Gap of a valence-bond solid of spins 5/2, 3/2 and 3

An infinite chain repeats the sites A, B, C, of spins 5/2, 3/2, 3. H = Σhᵢ has P(4) on AB, P(7/2) + (1/2)P(9/2) on BC and P(5/2) + (1/2)P(7/2) + (1/3)P(9/2) + (1/4)P(11/2) on CA, where P(J) projects two neighbours on total spin J. Bound the bulk gap Δ.

All bounds are rounded outwards (lower ones down, upper ones up). The percentage width comes from the printed bounds, as does the percentage after “at least”, which is rounded down.

The ground state Ω has n = 1, 2, 4 spin-½ singlets on AB, BC, CA, which caps J at 3, 5/2, 3/2, and is unique by the AKLT argument. With x = Sᵢ·Sᵢ₊₁:
AB: J = 1, 2, 3, 4 has x = −21/4, −13/4, −1/4, 15/4, so h = (4x + 21)(4x + 13)(4x + 1)/16128
BC: J = 3/2, 5/2, 7/2, 9/2 has x = −6, −7/2, 0, 9/2, so h = −(x + 6)(2x + 7)(7x − 36)/1512
CA: J = 1/2, 3/2, 5/2, 7/2, 9/2, 11/2 has x = −10, −17/2, −6, −5/2, 2, 15/2, so h = −(x + 10)(2x + 17)(3086x³ − 23941x² − 12x + 31500)/29937600

Upper bounds. The single mode ΣuᵢSᵢᶻΩ is orthogonal to Ω. Sᵢᶻ raises a bond's total spin J by at most 1, so the bond costs K|uᵢ − uᵢ₊₁|², with K the product of the top J's probability, the mean squared matrix element and the first penalty. Correlations are ⟨SᵢᶻSⱼᶻ⟩ = (Sᵢ+1)(Sⱼ+1)/3 times −n/(n+2) for each bond between.
bond | J: probability | squared element | K | −n/(n+2)
AB | 1: 3/10, 2: 7/18, 3: 14/45 | 3 → 4: 45/112 | 1/8 | −1/3
BC | 3/2: 3/5, 5/2: 2/5 | 5/2 → 7/2: 5/7 | 2/7 | −1/2
CA | 1/2: 5/9, 3/2: 4/9 | 3/2 → 5/2: 9/5 | 4/5 | −2/3
For uᵢ = (−1)ⁱ a cell has energy 339/70 and squared norm 355/12, so Δ ≤ 0.164. Multiplying uᵢ by 2, 4, 1 on A, B, C changes these to 1319/70 and 1483/12, so Δ ≤ 0.153. Optimizing a plane wave that alters Ω's matrix-product tensors on 1, 2, 3 sites (21, 93, 610 parameters, 2 s) gives Δ ≤ 0.153, 0.122, 0.117 at a phase per cell of π. On 2 sites, waves with Sᶻ = 0, 1, 2 give 0.122, 0.122, 0.268.

On three sites the penalized spins of the two bonds overlap by 6j symbols. The lowest sectors of h₁ + h₂ with several states in which both bonds can be penalized:
sites | total spin | bond spins | overlaps | least nonzero level
ABC | 2 | 4 × 7/2,9/2 | [[5√3/42,√6/84]] | 2352E³ − 5880E² + 4603E − 1125 = 0, E = 0.4990
ABC | 3 | 4 × 7/2,9/2 | [[√66/21,√15/42]] | 1176E³ − 2940E² + 2171E − 495 = 0, E = 0.4815
ABC | 4 | 4 × 7/2,9/2 | [[5√6/21,5√3/42]] | 1176E³ − 2940E² + 1927E − 363 = 0, E = 0.3445
ABC | 5 | 4 × 7/2,9/2 | [[5√39/42,5√42/84]] | 2352E³ − 5880E² + 3229E − 351 = 0, E = 0.1446
BCA | 2 | 7/2,9/2 × 5/2,7/2 | [[19√15/105,4√3/21], [√30/21,√6/42]] | 5880E⁴ − 17640E³ + 15697E² − 5142E + 486 = 0, E = 0.1577
BCA | 3 | 7/2,9/2 × 5/2,7/2,9/2 | [[√6/6,2/3,√110/42], [√165/21,√110/42,1/21]] | 0.3280
BCA | 4 | 7/2,9/2 × 5/2,7/2,9/2,11/2 | [[−5√22/42,2√33/21,13√462/462,4√77/231], [5√11/21,√66/14,√231/77,1/√1386]] | 0.2533
BCA | 5 | 7/2,9/2 × 7/2,9/2,11/2 | [[−4√7/21,19√77/231,√(52/231)], [√26/6,√286/33,1/√66]] | 33264E³ − 85932E² + 63763E − 11650 = 0, E = 0.2718
CAB | 3 | 5/2,7/2,9/2 × 4 | [[3√11/14], [√66/21], [√15/42]] | 1764E⁴ − 4998E³ + 3970E² − 1132E + 99 = 0, E = 0.1609
CAB | 4 | 5/2,7/2,9/2,11/2 × 4 | [[5√33/42], [√22/7], [5√77/154], [1/√462]] | 25872E⁴ − 79772E³ + 73008E² − 24955E + 2822 = 0, E = 0.2505
CAB | 5 | 7/2,9/2,11/2 × 4 | [[√273/21], [5√3003/462], [3√77/154]] | 22176E³ − 46200E² + 22714E − 3151 = 0, E = 0.2537
CAB | 6 | 9/2,11/2 × 4 | [[√385/22], [3√11/22]] | 528E² − 836E + 185 = 0, E = 0.2660
Over all sectors, listed or not, the nonzero levels are at least 0.1445 on ABC; 0.1576 on BCA; 0.1609 on CAB. As H² ≥ Σ(hᵢ + hᵢ₊₁)² − Σhᵢ², and h² is at most its largest weight times h, H² ≥ γH holds with γ, set by BC, equal to 0.1445 + 0.1576 − 1, which is not positive.

Lower bounds. Let εₘ be the least nonzero level of m consecutive terms with open ends. Terms more than 1 apart commute, so their products are ≥ 0, and ‖h‖ ≤ 1. Squaring the block and adding its translates, as Knabe did, then gives Δ ≥ (mεₘ − 1)/(m − 1), which no length below makes positive. More flexibly, a semidefinite program makes Σᵢⱼhᵢhⱼ/(m − |i − j|) − γΣhᵢ/m + Y⊗1 − 1⊗Y ≥ 0 on the block, where Y acts on the excited states of m − 1 terms, within each total spin. Over all translates Y cancels and only distant products are missing, so H² ≥ γH and Δ ≥ γ.
m | largest matrix | εₘ ≥ | its total spin and sites | unknowns in Y | γ | seconds
2 | 4 | 0.1445 | 5, ABC | 7 | fails (≈ −0.59) | 0.07
3 | 21 | 0.1358 | 3/2, BCAB | 113 | fails (≈ −0.0032) | 0.3
4 | 104 | 0.1284 | 4, ABCAB | 2411 | 0.102 | 6
5 | 390 | 0.1348 | 1, ABCABC | – | not run | 1

What mattered at m = 4. Each version of that inequality is limited by a worst block state (uncertified), whose products at distance 0, 1, … add up to about the best γ, in units of its energy. With Y = 0 it has 13, 34, 38, 15% of its energy on successive terms, whereas Y forces equal shares, on average over where the block starts.
version | % of its energy in the leading parts of h | products by distance | γ
Y = 0 | CA(5/2): 31, BC(7/2): 30, AB(4): 28, CA(7/2): 6, the rest: 5 | 0.944, −1.172, 0.145, 0.003 | none
no products beyond distance 1 | AB(4): 31, BC(7/2): 29, CA(5/2): 28, CA(7/2): 7, the rest: 5 | 0.937, −1.112 | none
full | CA(5/2): 33, BC(7/2): 31, AB(4): 28, CA(7/2): 5, the rest: 3 | 0.958, −0.994, 0.131, 0.007 | 0.102

So 0.102 ≤ Δ ≤ 0.117, a width of 13% of the upper bound. The bound from the best explicit u above is too high by at least 30%.